The Ising ferromagnet in a field on a three-dimensional net with coordination 7, from its Lee–Yang zeros

The infinite net has sites A and B in each cell (r₁,r₂,r₃). The bonds are A–A(0,0,1), A–B, A–B(−1,0,0), A–B(0,−1,0), A–B(0,0,−1), A–B(−1,−1,−1), B–B(0,0,1) and their translates, where a bare letter means cell 0. Relative to all spins up, each bond of unlike spins has weight u = e^(−2βJ) = 2/3, and each down spin z = e^(−2βh) = 1/4. Bound p = lim (ln Z)/N per site.

Bounds, including that on the zeros' angle, are rounded outwards (lower ones down, upper ones up). Gaps come from the printed numbers.

By Lee and Yang all zeros lie at z = e^(iθ), so p is the mean of g(x) = ½ ln(9/16 + (1/4)x) over x = 2 − 2cos θ in [0, 4], and g's derivatives alternate in sign. The cluster expansion p = Σ bₖzᵏ gives cₖ = ⟨cos kθ⟩ = −k bₖ, and then ⟨x⟩ = 2 − 2c₁, ⟨x²⟩ = 6 − 8c₁ + 2c₂, and so on.

A cell has two sites of coordination 7, seven bonds, two triangles and five four-rings. Expanding the density of down spins on Weitz's tree of self-avoiding walks gives:
b₁ = u⁷, so c₁ = −128/2187
b₂ = (7/2)u¹² − 4u¹⁴, so c₂ ≈ −0.02655
b₃ = u¹⁵ + 18u¹⁷ − 46u¹⁹ + (82/3)u²¹, so c₃ ≈ −0.01585
b₄ = u¹⁸ + (25/2)u²⁰ + 95u²² − (1823/4)u²⁴ + 582u²⁶ − 235u²⁸, so c₄ ≈ −0.01067
b₅ = u²¹ + 17u²³ + 118u²⁵ + 380u²⁷ − 4097u²⁹ + 8772u³¹ − 7486u³³ + (11476/5)u³⁵, so c₅ ≈ −0.007670
b₆ = u²⁴ + (51/2)u²⁶ + 212u²⁸ + 809u³⁰ − (371/2)u³² − 32603u³⁴ + (665659/6)u³⁶ − 153131u³⁸ + (196477/2)u⁴⁰ − (145859/6)u⁴², so c₆ ≈ −0.005792

For k = 0, 1, …, the moments mₖ = ⟨xᵏ⟩ begin 1, 4630/2187, then about 6.41513, 21.4690, 75.3007, 271.438. The means of (4 − x)xᵏ begin 4118/2187, then about 2.05310, 4.19155, 10.5752, 29.7642. These means, and the rules and series below, use the unrounded cₖ.

A Gauss, Radau or Lobatto rule replaces the spectrum by a few weighted nodes with the same moments up to order K, fixing none, one or both ends of x's range as nodes. The others are the roots of a polynomial that is orthogonal under the weight which vanishes at those ends. The rule integrates a Hermite interpolant of g, whose remainder has one sign, so rules with a node at 0 give lower bounds and the others upper bounds.
K = 1: Lobatto gives 0.4707 g(0) + 0.5293 g(4) ≈ −0.1354 + 0.1181, so p ≥ −0.018.
   Gauss gives g(2.117), so p ≤ 0.044.
K = 2: Radau gives 0.3014 g(0) + 0.6986 g(3.030) ≈ −0.087 + 0.097, so p ≥ 0.010.
   Radau gives 0.6471 g(1.090) + 0.3529 g(4) ≈ −0.058 + 0.079, so p ≤ 0.021.
K = 3: Lobatto gives 0.21933 g(0) + 0.513496 g(2.04158) + 0.2672 g(4) ≈ −0.06310 + 0.01806 + 0.05962, so p ≥ 0.0145.
   Gauss, from the roots of x² − 4.08016x + 2.22280, gives 0.4724 g(0.6476) + 0.52764 g(3.4326) ≈ −0.07615 + 0.09263, so p ≤ 0.0165.
K = 4: Radau, from the roots of x² − 5.047471x + 5.153956, gives 0.1713842 g(0) + 0.4025844 g(1.421336) + 0.4260314 g(3.62614) ≈ −0.049304 − 0.017259 + 0.081927, so p ≥ 0.01536.
   Radau, from the roots of x² − 3.074792x + 1.126582, gives 0.369217 g(0.425189) + 0.41696 g(2.6496) + 0.21382 g(4) ≈ −0.074263 + 0.042292 + 0.047713, so p ≤ 0.01575.

Gaps are relative to the last row's midpoint, p ≈ 0.0156.
K | p ≥ | p ≤ | gap/p
5 | 0.015516 | 0.015596 | 0.51%
6 | 0.015547 | 0.015565 | 0.12%
7 | 0.0155544 | 0.0155581 | 0.024%
These rules and 7 exact moments took 2 s. Up to K = 1 the lower rules don't beat the trivial p ≥ 0. The cluster expansion begins with about 0.01463 + 0.0008296 + 8.254×10⁻⁵ + 1.042×10⁻⁵ ≈ 0.01555. Over a range of z, until the bounds grow wide, K = 7 gives:
z | p ≥ | p ≤
1/10 | 0.005991 | 0.005992
1/4 | 0.015554 | 0.015559
1/2 | 0.03302 | 0.03393

The magnetization is M = ⟨(15/16)/(9/16 + (1/4)x)⟩. That function's derivatives have the opposite signs, so the K = 7 rules swap sides and give 0.966791 ≤ M ≤ 0.966851. The lowest node of the upper rule for p, x = 0.170, proves that zeros come within 0.416 radians of z = 1.